Order of two Bloch levels at X in a simple cubic lattice with space group P4̄3m

A particle in the infinite continuum has H = −∇² + V, with

V = −4 C₁ − C₂
C₁ = sin x sin y sin z
C₂ = cos 2x cos y + cos 2x cos z + cyclic

Lengths are in units of a/2π and energies of (2πħ/a)²/2m, for a cube of side a. Reciprocal vectors G = (h, j, l) have integer entries, and |G|² = h² + j² + l².

At Bloch vector k = (1/2, 0, 0), sector A is even under (x, y, z) → (x, −z, −y) and (−x, −y, z). Sector B is even under (x, z, y), and odd under (−x, z, −y). Bound their lowest levels, E_A and E_B, and Δ = E_B − E_A. “+ cyclic” adds the two images, under x → y → z → x, of all the terms before it in its sum.

Bounds are rounded outwards (lower ones down, upper ones up), and each term in a sum's upper bound is rounded up. Percentages, and bounds on Δ for this V, come from the printed numbers.

Term by term V ≥ −(4×1 + 1×6) = −10, and subdividing the cell proves V ≥ v = −6.01.

Sector A has symmetrized waves of kinetic energy 0.25, 1.25, 2.25, …, of which eight are needed.

function | kinetic energy t | mean square
f₁ = cos(x/2) | 0.25 | 1/2
f₂ = sin(x/2) sin y sin z | 2.25 | 1/8
f₃ = cos(3x/2) cos y + cos(3x/2) cos z | 3.25 | 1/2
f₄ = sin(3x/2) sin y sin z | 4.25 | 1/8
f₅ = cos(x/2) cos 2y + cos(x/2) cos 2z | 4.25 | 1/2
f₆ = cos(x/2) cos 2y cos z + cos(x/2) cos y cos 2z | 5.25 | 1/4
f₇ = cos(3x/2) cos 2y + cos(3x/2) cos 2z | 6.25 | 1/2
f₈ = cos(5x/2) cos y + cos(5x/2) cos z | 7.25 | 1/2

C₁f₁ = (1/2) f₂ + (1/2) f₄
C₂f₁ = (1/2) f₃ + (1/2) f₅ + f₆ + (1/2) f₇ + (1/2) f₈
Vf₁ = −2 f₂ − 0.5 f₃ − 2 f₄ − 0.5 f₅ − f₆ − 0.5 f₇ − 0.5 f₈

So f₁ has energy θ = 0.25, and squared couplings (after normalization) w₂ = 2²/4 = 1, w₃ = 0.5² = 0.25, w₄ = 2²/4 = 1, w₅ = 0.5² = 0.25, w₆ = 1²/2 = 0.5, w₇ = 0.5² = 0.25 and w₈ = 0.5² = 0.25. Orthogonal to f₁, H ≥ t + v ≥ 1.25 − 6.01 = −4.76. By the Schur complement, any E below −4.76 with Σ w/(t + v − E) ≤ θ − E is a lower bound. At E = −4.77 the sum is 1/1.01 + 0.25/2.01 + 1.25/3.01 + 0.5/4.01 + 0.25/5.01 + 0.25/6.01 ≤ 0.991 + 0.125 + 0.416 + 0.125 + 0.050 + 0.042 = 1.749, and θ − E = 5.02, so E_A ≥ −4.77. Temple's inequality gives nothing from f₁, since −4.76, the bound on the sector's second level, doesn't exceed θ. V averages −0.5 in f₂, so f₁ + u f₂ has energy (0.25 − u + 0.4375 u²)/(1 + 0.25 u²), and u = 1 gives E_A ≤ −0.25.

Sector B starts at t = 0.25, 1.25, 2.25, …, of which eight are needed.

function | t | mean square
g₁ = sin(x/2) | 0.25 | 1/2
g₂ = cos(x/2) sin y sin z | 2.25 | 1/8
g₃ = sin(3x/2) cos y + sin(3x/2) cos z | 3.25 | 1/2
g₄ = cos(3x/2) sin y sin z | 4.25 | 1/8
g₅ = sin(x/2) cos 2y + sin(x/2) cos 2z | 4.25 | 1/2
g₆ = sin(x/2) cos 2y cos z + sin(x/2) cos y cos 2z | 5.25 | 1/4
g₇ = sin(3x/2) cos 2y + sin(3x/2) cos 2z | 6.25 | 1/2
g₈ = sin(5x/2) cos y + sin(5x/2) cos z | 7.25 | 1/2

C₁g₁ = (1/2) g₂ − (1/2) g₄
C₂g₁ = −(1/2) g₃ − (1/2) g₅ + g₆ + (1/2) g₇ + (1/2) g₈
Vg₁ = −2 g₂ + 0.5 g₃ + 2 g₄ + 0.5 g₅ − g₆ − 0.5 g₇ − 0.5 g₈

Here θ = 0.25, and w₂ = 2²/4 = 1, w₃ = 0.5² = 0.25, w₄ = 2²/4 = 1, w₅ = 0.5² = 0.25, w₆ = 1²/2 = 0.5, w₇ = 0.5² = 0.25 and w₈ = 0.5² = 0.25. E must stay below 1.25 − 6.01 = −4.76. At E = −4.77 the sum is 1/1.01 + 0.25/2.01 + 1.25/3.01 + 0.5/4.01 + 0.25/5.01 + 0.25/6.01 ≤ 0.991 + 0.125 + 0.416 + 0.125 + 0.050 + 0.042 = 1.749, and θ − E = 5.02, so E_B ≥ −4.77. Temple fails, as −4.76 ≤ θ. V averages 0.5 in g₂, so g₁ + u g₂ has energy (0.25 − u + 0.6875 u²)/(1 + 0.25 u²), and u = 0.7 gives E_B ≤ −0.10.

So far −4.52 ≤ Δ ≤ 4.67, which leaves the order open. Now let P project on a sector's n functions of least kinetic energy, listed above or not. Ritz's upper bound ignores the rest. Schur's lower bound keeps the couplings to them, but lowers V to −6.01 among them. Aronszajn's lowers W = V + 6.01 ≥ 0 to WP(PWP)⁻¹PW, and also bounds the second level, which Temple's inequality needs.

sector | n | Ritz (upper) | Schur | Aronszajn | Temple | (upper − best lower)/splitting | time
A | 1 | 0.25 | −4.77 | −4.77 | no bound | 3.9×10⁴% | 5 ms
A | 5 | −0.34 | −3.04 | −2.85 | no bound | 2.0×10⁴% | 5 ms
A | 11 | −0.58 | −1.45 | −1.29 | no bound | 5543% | 5 ms
A | 26 | −0.813 | −0.858 | −0.854 | −1.581 | 320% | 8 ms
A | 64 | −0.8383 | −0.8397 | −0.8396 | −0.8841 | 10% | 15 ms
A | 143 | −0.8393041 | −0.8393101 | −0.8393099 | −0.8397155 | 0.045% | 47 ms
A | 319 | −0.83930926 | −0.83930928 | −0.83930928 | −0.83930955 | 0.00016% | 0.2 s
B | 1 | 0.25 | −4.77 | −4.77 | no bound | 3.9×10⁴% | 5 ms
B | 5 | −0.15 | −3.06 | −2.84 | no bound | 2.1×10⁴% | 5 ms
B | 11 | −0.74 | −1.09 | −1.02 | −2.08 | 2186% | 6 ms
B | 26 | −0.825 | −0.871 | −0.868 | −1.052 | 336% | 7 ms
B | 64 | −0.85179 | −0.85221 | −0.85220 | −0.85695 | 3.2% | 16 ms
B | 143 | −0.8521160 | −0.8521179 | −0.8521178 | −0.8521568 | 0.014% | 48 ms
B | 319 | −0.85211757 | −0.85211758 | −0.85211758 | −0.85211760 | 7.8×10⁻⁵% | 0.2 s

Hence −0.01280832 ≤ Δ ≤ −0.01280829, and B is lower. Among all the levels at this k (uncertified), E_A is band 2 and E_B is band 1.

First-order perturbation theory gives Δ = 0, missing the splitting. Second order gives 0.25 − 1/2 − 0.25/3 − 1.25/4 − 0.5/5 − 0.25/6 − 0.25/7 ≈ −0.8232 for A, which is provably too high, by about 126% of |Δ|. For B it gives 0.25 − 1/2 − 0.25/3 − 1.25/4 − 0.5/5 − 0.25/6 − 0.25/7 ≈ −0.8232, which is provably too high, by about 226% of |Δ|.

With λV in place of V, second order predicts Δ ≈ 0 at every λ.

λ | certified Δ
−1 | [0.0128, 0.0129]
0.25 | [−0.000786, −0.000785]
0.5 | [−0.00498, −0.00497]
1 | [−0.0129, −0.0128]
2 | [0.0735, 0.0736]
4 | [1.15, 1.16]

By continuity the two levels cross between λ = 1 and 2.